Two qubits with Heisenberg exchange, and two modes with bond and anisotropic coupling

With Pauli matrices X, Y, Z and untruncated oscillators a and b, in units of a's quantum,
H = 0.5Z₁ + Z₂ − 0.25(X₁X₂ + Y₁Y₂ + Z₁Z₂) + a†a + 2b†b + 0.2(X₁X₂ + Y₁Y₂ + Z₁Z₂)(a + a†) + [(0.5(X₁ − X₂) − 0.25i(Y₁ − Y₂))b† + h.c.].
Bound the ground energy E from below, by sums of squares and by constraints on the ground state's moments.

Bounds are rounded outwards (lower ones down, upper ones up). Gaps and percentages come from the printed numbers, unless stated otherwise.

H is real and commutes with Z₁Z₂(−1)^(b†b). A Ritz state with up to 6 quanta gives E ≤ −1.82410242, which is S ≈ 0.0741 below the uncoupled level at −1.750. Dropping the squares A†A with A = 0.2(X₁X₂ + Y₁Y₂ + Z₁Z₂) + a and 2A†A with A = 0.25(X₁ − X₂) − 0.125i(Y₁ − Y₂) + b leaves −0.4325 + 0.375Z₁ + 0.875Z₂ + 0.08X₁X₂ − 0.1075Y₁Y₂ − 0.17Z₁Z₂, so E ≥ −1.8665, a gap of 0.57 S.

Any other squares A†A may be dropped too, if what remains acts on the qubits alone. Letting A combine a, a†, b, b† and qubit operators of the same symmetry gives −1.8297, closing 87% of that gap. Further terms in A, the best pair first, with the runners-up in brackets:
iY₁Z₂a and iY₁Z₂a†: −1.8269, 93% closed (in their place, the pair with iY₁Z₂b would reach about −1.8269 and that with iZ₁Y₂b −1.8270).
X₁Z₂a and X₁Z₂a†: −1.82459, 99% closed (in their place, the pair with X₁a would reach about −1.82471 and that with iY₂a −1.82513).
iY₂a and iY₂a†: −1.82423, 99.7% closed (in their place, the pair with X₂a would reach about −1.82423 and that with iZ₁Y₂a −1.82424).

Allowing every A that is linear in the oscillators is the same as minimizing ⟨H⟩ over moments of degree 2 with all ⟨A†A⟩ ≥ 0, and gives −1.824130. An eigenstate also has ⟨[H, O]⟩ = 0, which that optimum violates. Of the most violated cases, these four gain most, with shares from unrounded bounds:
[H, Y₁Y₂a] = −0.2 + 0.2(X₁X₂ + Z₁Z₂) − iX₁Y₂a − 2iY₁X₂a − Y₁Y₂a − i(Y₁Z₂ab + Y₁Z₂b†a − Z₁Y₂ab − Z₁Y₂b†a) has the mean 9.3e-4. Imposed alone, it closes under 1% of what is left.
[H, iX₁Y₂a] = 0.2(Z₁ − Z₂) − 0.2iY₁X₂ − 0.5(Z₁a − Z₂a) + 2X₁X₂a − iX₁Y₂a − Y₁Y₂a + 0.4(Z₁a² + Z₁a†a − Z₂a² − Z₂a†a) + X₁Z₂ab + X₁Z₂b†a + 0.5i(Z₁Y₂ab − Z₁Y₂b†a) has the mean 8.3e-4. Imposed alone, it closes under 1% of what is left.
[H, iY₁X₂a] = −0.2(Z₁ − Z₂) − 0.2iX₁Y₂ + 0.5(Z₁a − Z₂a) + X₁X₂a − iY₁X₂a − 2Y₁Y₂a − 0.4(Z₁a² + Z₁a†a − Z₂a² − Z₂a†a) − 0.5i(Y₁Z₂ab − Y₁Z₂b†a) − Z₁X₂ab − Z₁X₂b†a has the mean 7.7e-4. Imposed alone, it closes under 1% of what is left.
[H, X₁X₂a] = −0.2 + 0.2(Y₁Y₂ + Z₁Z₂) − X₁X₂a + 2iX₁Y₂a + iY₁X₂a − 0.5(X₁Z₂ab − X₁Z₂b†a − Z₁X₂ab + Z₁X₂b†a) has the mean −6.7e-4. Imposed alone, it closes under 1% of what is left.
A ground state has ⟨O†[H, O]⟩ ≥ 0 as well, since O cannot lower its energy. The cases that limit the fourth moments are
O = a²: ⟨0.4(X₁X₂a†²a + Y₁Y₂a†²a + Z₁Z₂a†²a) + 2a†²a²⟩ ≤ 0.
O = ab: ⟨0.5(X₁a†b†a − X₂a†b†a) − 0.25i(Y₁a†b†a − Y₂a†b†a) + 0.2(X₁X₂a†b†b + Y₁Y₂a†b†b + Z₁Z₂a†b†b) + 3a†b†ab⟩ ≤ 0.
O = b²: ⟨X₁b†²b − X₂b†²b − 0.5i(Y₁b†²b − Y₂b†²b) + 4b†²b²⟩ ≤ 0.

In the table O runs over the products whose commutator fits the degree, and ⟨Oᵢ†[H, Oⱼ]⟩ is a positive matrix.
constraints | moments | lower bound | gap/S | time
degree 2: squares | 65 | −1.824130 | 3.7e-4 | 20 ms
and [H, O] | 65 | −1.824126 | 3.2e-4 | 20 ms
and O†[H, O] | 65 | −1.824126 | 3.2e-4 | 40 ms
degree 4: squares alone | 291 | −1.824130 | 3.7e-4 | 0.2 s
and O†[H, O] for O = a², ab, b² | 291 | −1.82410264 | 3.0e-6 | 0.2 s
and [H, O] | 291 | −1.82410248 | 8.1e-7 | 0.3 s
and O†[H, O] | 291 | −1.82410244* | 2.7e-7 | 0.7 s
*Proved, but the solver was too inaccurate to tell whether these constraints give more.
Squares of degree 4 alone gain nothing, as their quartic terms cannot cancel. The solver's residuals are bounded with the ground state's ‖aᵏψ‖ ≤ 0.6ᵏ and ‖bᵏψ‖ ≤ 0.75ᵏ, which follow from taking those powers for O. Maximizing ⟨H⟩ under the last row's constraints gives E ≤ −1.8241024 with no trial state.

With ⟨H⟩ held below the Ritz bound, the sixth row encloses these moments of the equal mixture of ground states:
moment | first row's optimum (uncertified) | proved
⟨Z₁⟩ | −0.985 | [−0.9853, −0.9852]
⟨Z₂⟩ | −0.991 | [−0.9906, −0.9905]
⟨X₁X₂⟩ | −0.077 | [−0.0766, −0.0765]
⟨Y₁Y₂⟩ | 0.058 | [0.0579, 0.0580]
⟨Z₁Z₂⟩ | 0.981 | [0.9806, 0.9807]
⟨X₁b⟩ | −0.084 | [−0.0840, −0.0839]
⟨iY₁b⟩ | 0.072 | [0.0717, 0.0718]
⟨X₂b⟩ | 0.065 | [0.0647, 0.0648]
⟨iY₂b⟩ | −0.053 | [−0.0533, −0.0532]